Choosing moments to bound the energy of a C₁₁H₁₁ radical with one heptagon in the Pariser–Parr–Pople model

The molecule is C₁₁H₁₁, with the SMILES [CH2]C=C1C=CC=CC=C1C=C. Its 11 carbons, numbered in that order, have one π orbital each, and the 11 bonds are 1–2–…–11 and 3–9. The Hamiltonian is H = −t Σ hᵢⱼ + U Σ nᵢ↑nᵢ↓ + Σ Vᵢⱼ(nᵢ − 1)(nⱼ − 1), where hᵢⱼ = Σσ (c†ᵢσ cⱼσ + h.c.) hops along a bond. Here t = 2.4 eV and U = 11.26 eV. The geometry is idealized as flat, with bonds of 1.4 Å, regular rings, radial bonds from the rings and 120° angles in the chains; 1–2–3–9 and 3–9–10–11 are trans. The last sum has each pair of atoms once. At r Å apart, Vᵢⱼ is Ohno's form U/√(1 + (Ur/14.4)²) rounded to 0.01 eV, which at the shortest distances gives 7.59 eV at 1.40 Å, 5.35 eV at 2.37 Å and 5.25 eV at 2.425 Å.

E₀ is the lowest energy of this finite lattice model with 11 π electrons. Which of 10 families of constraints raise a lower bound on it most cheaply?

Bounds are rounded outwards (lower ones down, upper ones up), and in the table of candidates, shares between 1.5% and 2% are rounded down. Unless stated otherwise, gaps and percentages come from the printed numbers.

The Hückel levels are −5.360, −3.754, −3.555, −2.400, −1.615, 0.747, 0.875, 2.400, 3.054, 4.400 and 5.208 eV, so 11 free electrons leave an open shell, with one in the orbital at 0.747 eV, at a total of −32.62 eV. With the interaction, the best determinant found gives E₀ ≤ −21.462 eV, and a Lanczos vector of spin 1/2 over 213,444 determinants gives E₀ ≤ −23.037 eV. Their difference, 1.575 eV, serves as the correlation energy.

A ground state chosen with total Sᶻ = ½ makes the matrix ⟨A†B⟩ positive semidefinite for A, B in any list of operators, and has ⟨A†(Σnᵢ − 11)⟩ = ⟨A†(Sᶻ − ½)⟩ = 0, so the least ⟨H⟩ under these conditions is a lower bound. The first list has 1, cᵢσ, nᵢ, nᵢ↑nᵢ↓, cᵢ↑cᵢ↓, the spins Sᵢ and their adjoints. Averaging over the symmetry (1↔11, 2↔10, 3↔9, 4↔8, 5↔7) leaves 393 unknown moments, and the bound is −32.543 eV. No state has the optimal moments found. They make atom 2 empty, single and double with probabilities p₀ = 0.000, p₁ = 1.000 and p₂ = 0.000, for which Cauchy–Schwarz limits √(⟨h₁₂⟩² + ⟨h₂₃⟩²) to √(8p₁)(√p₀ + √p₂) = 0.00, yet they have √(1.698² + 0.963²) = 1.95.

At atom 3 the equations of motion are
  [c₃↑, H] = −2.4c₂↑ − 2.4c₄↑ − 2.4c₉↑ + 11.26n₃↓c₃↑ + φc₃↑,
  [n₃↓c₃↑, H] = 11.26n₃↓c₃↑ + φn₃↓c₃↑ − 2.4(n₃↓c₂↑ − S⁻₃c₂↓ + c†₂↓c₃↑c₃↓) − 2.4(n₃↓c₄↑ − S⁻₃c₄↓ + c†₄↓c₃↑c₃↓) − 2.4(n₃↓c₉↑ − S⁻₃c₉↓ + c†₉↓c₃↑c₃↓),
where φ = 7.59(n₂ − 1) + 7.59(n₄ − 1) + 7.59(n₉ − 1) + 5.35(n₁₀ − 1) + … is the potential of the other atoms.
They suggest some of these 10 candidates, each taken together with adjoints, spin-rotated images and i ↔ j:
- Hubbard operators: nᵢ↓cᵢ↑ on the 11 atoms
- spin-flip hops: c†ᵢ↑cⱼ↓ on the 11 bonds
- triplet pairs: cᵢ↑cⱼ↑ on the 11 bonds
- spin-dressed electrons: Sᶻᵢcⱼ↑ + S⁻ᵢcⱼ↓ on the 11 bonds
- charge-dressed electrons: nᵢcⱼ↑ on the 11 bonds
- spin-3/2 operators: S⁺ᵢcⱼ↓ on the 11 bonds
- spin twists: Sᵢ×Sⱼ on the 11 bonds
- distant spin dressings: Sᶻᵢcₖ↑ + S⁻ᵢcₖ↓ on the 13 pairs i, k two bonds apart
- distant hops: c†ᵢσ cₖσ′ on the 13 pairs i, k two bonds apart
- two-site density matrices: ρ ⪰ 0 on the 11 bonds

Each round tries every candidate left. The table gives the share of the remaining gap that it closes, and in brackets the moments that it adds. Of those that close at least 2% and a third of the round's largest share, the best per added moment is kept. A row ends when its family is kept, and too large means over 3500 moments. Nothing tried in round 5 reaches 2%, so we stop there. Figures for sets whose bounds aren't printed use unrounded values.

candidate | round 1 | round 2 | round 3 | round 4 | round 5
Hubbard operators | 49% (170) | 39% (136)
spin-flip hops | 6% (439) | 5% (417) | <0.1% (417) | <0.1% (404) | 1% (364)
triplet pairs | <0.1% (150) | <0.1% (139) | 0% (139) | 0% (139) | 0% (125)
spin-dressed electrons | <0.1% (469) | 20% (435) | 18% (633) | 16% (994)
charge-dressed electrons | 39% (450) | 22% (416) | 44% (614)
spin-3/2 operators | <0.1% (687) | 3% (658) | 1% (856) | 1% (1217) | too large
spin twists | 0% (116) | 3% (116) | 0% (116) | 0% (116) | 1% (109)
distant spin dressings | 0% (604) | 3% (604) | 4% (792) | 9% (1271) | too large
distant hops | 1.9% (918) | 4% (918) | 1.6% (892) | 1% (832) | 1.6% (780)
two-site density matrices | 24% (34)

round | added | moments | largest block | seconds for the kept set | E₀ ≥ | gap/correlation energy
1 | two-site density matrices | 427 | 17 | 0.5 | −30.254 | 458%
2 | Hubbard operators | 563 | 17 | 0.7 | −27.466 | 281%
3 | charge-dressed electrons | 1177 | 23 | 2.3 | −25.515 | 157%
4 | spin-dressed electrons | 2171 | 34 | 12 | −25.111 | 132%

The spin-dressed electrons work together with the two-site density matrices: they raise the bound by under 0.001 eV in round 1, but by 1.439 eV in round 2. Leaving one family out of the final set multiplies its gap by 1.00 (two-site density matrices), 1.81 (Hubbard operators), 1.76 (charge-dressed electrons) and 1.19 (spin-dressed electrons).

Here are some uncertified moments of the optima found, beside the symmetry-averaged trial state's. Some spin correlations are left out.

moment | round 1 | round 2 | round 4 | trial state
⟨n₁⟩ | 1.000 | 1.012 | 1.003 | 1.013
⟨n₂⟩ | 1.001 | 1.002 | 1.006 | 1.004
⟨n₃⟩ | 1.008 | 1.001 | 0.997 | 1.018
⟨n₄⟩ | 0.983 | 0.987 | 0.996 | 0.942
⟨n₅⟩ | 1.015 | 1.004 | 0.998 | 1.061
⟨n₁↑n₁↓⟩ | 0.094 | 0.161 | 0.152 | 0.159
⟨n₂↑n₂↓⟩ | 0.095 | 0.188 | 0.193 | 0.187
⟨n₃↑n₃↓⟩ | 0.061 | 0.199 | 0.193 | 0.204
⟨n₄↑n₄↓⟩ | 0.057 | 0.172 | 0.177 | 0.165
⟨n₅↑n₅↓⟩ | 0.075 | 0.180 | 0.182 | 0.210
⟨h₁₂⟩ | 1.486 | 1.604 | 1.616 | 1.649
⟨h₂₃⟩ | 1.194 | 0.972 | 0.898 | 0.835
⟨h₃₄⟩ | 1.170 | 1.151 | 1.103 | 1.340
⟨h₃₉⟩ | 0.754 | 0.903 | 0.958 | 0.637
⟨h₄₅⟩ | 1.231 | 1.232 | 1.233 | 1.040
⟨S₁·S₂⟩ | – | – | −0.381 | −0.405
⟨S₂·S₃⟩ | – | – | −0.145 | −0.113
⟨S₃·S₄⟩ | – | – | −0.204 | −0.261
⟨S₃·S₉⟩ | – | – | −0.147 | −0.039

The mean occupations per one-electron orbital, each rounded on its own, are:

level | round 1 | round 2 | round 4 | trial state
−5.360 | 1.997 | 1.992 | 1.986 | 1.974
−3.754 | 1.998 | 1.983 | 1.968 | 1.947
−3.555 | 1.975 | 1.981 | 1.967 | 1.952
−2.400 | 1.983 | 1.952 | 1.930 | 1.906
−1.615 | 1.959 | 1.906 | 1.847 | 1.864
0.747 | 0.778 | 0.662 | 0.598 | 0.951
0.875 | 0.278 | 0.452 | 0.549 | 0.156
2.400 | 0.001 | 0.033 | 0.071 | 0.124
3.054 | 0.025 | 0.028 | 0.051 | 0.058
4.400 | 0.003 | 0.005 | 0.019 | 0.034
5.208 | 0.002 | 0.004 | 0.013 | 0.033

With the multipliers checked in interval arithmetic, the families kept give −25.111 ≤ E₀ ≤ −23.037 eV. For the plain Hubbard model on the same graph, in units of t, here is the bracket with the first list and Hubbard operators, and the share of it that one more family closes.

model | Hubbard, U = 1t | Hubbard, U = 2t | Hubbard, U = 4t
E₀ ≤ | −11.076 | −8.998 | −6.127
E₀ ≥ | −11.336 | −9.625 | −7.195
spin-flip hops | 0% | 0% | 0%
triplet pairs | 0% | 0% | 0%
spin-dressed electrons | 49% | 48% | 48%
charge-dressed electrons | 17% | 16% | 15%
spin-3/2 operators | 3% | 2% | 1%
spin twists | 0% | 0% | 0%
distant spin dressings | 43% | 31% | 23%
distant hops | 0% | 0% | 0%
two-site density matrices | 1% | 0.4% | 1%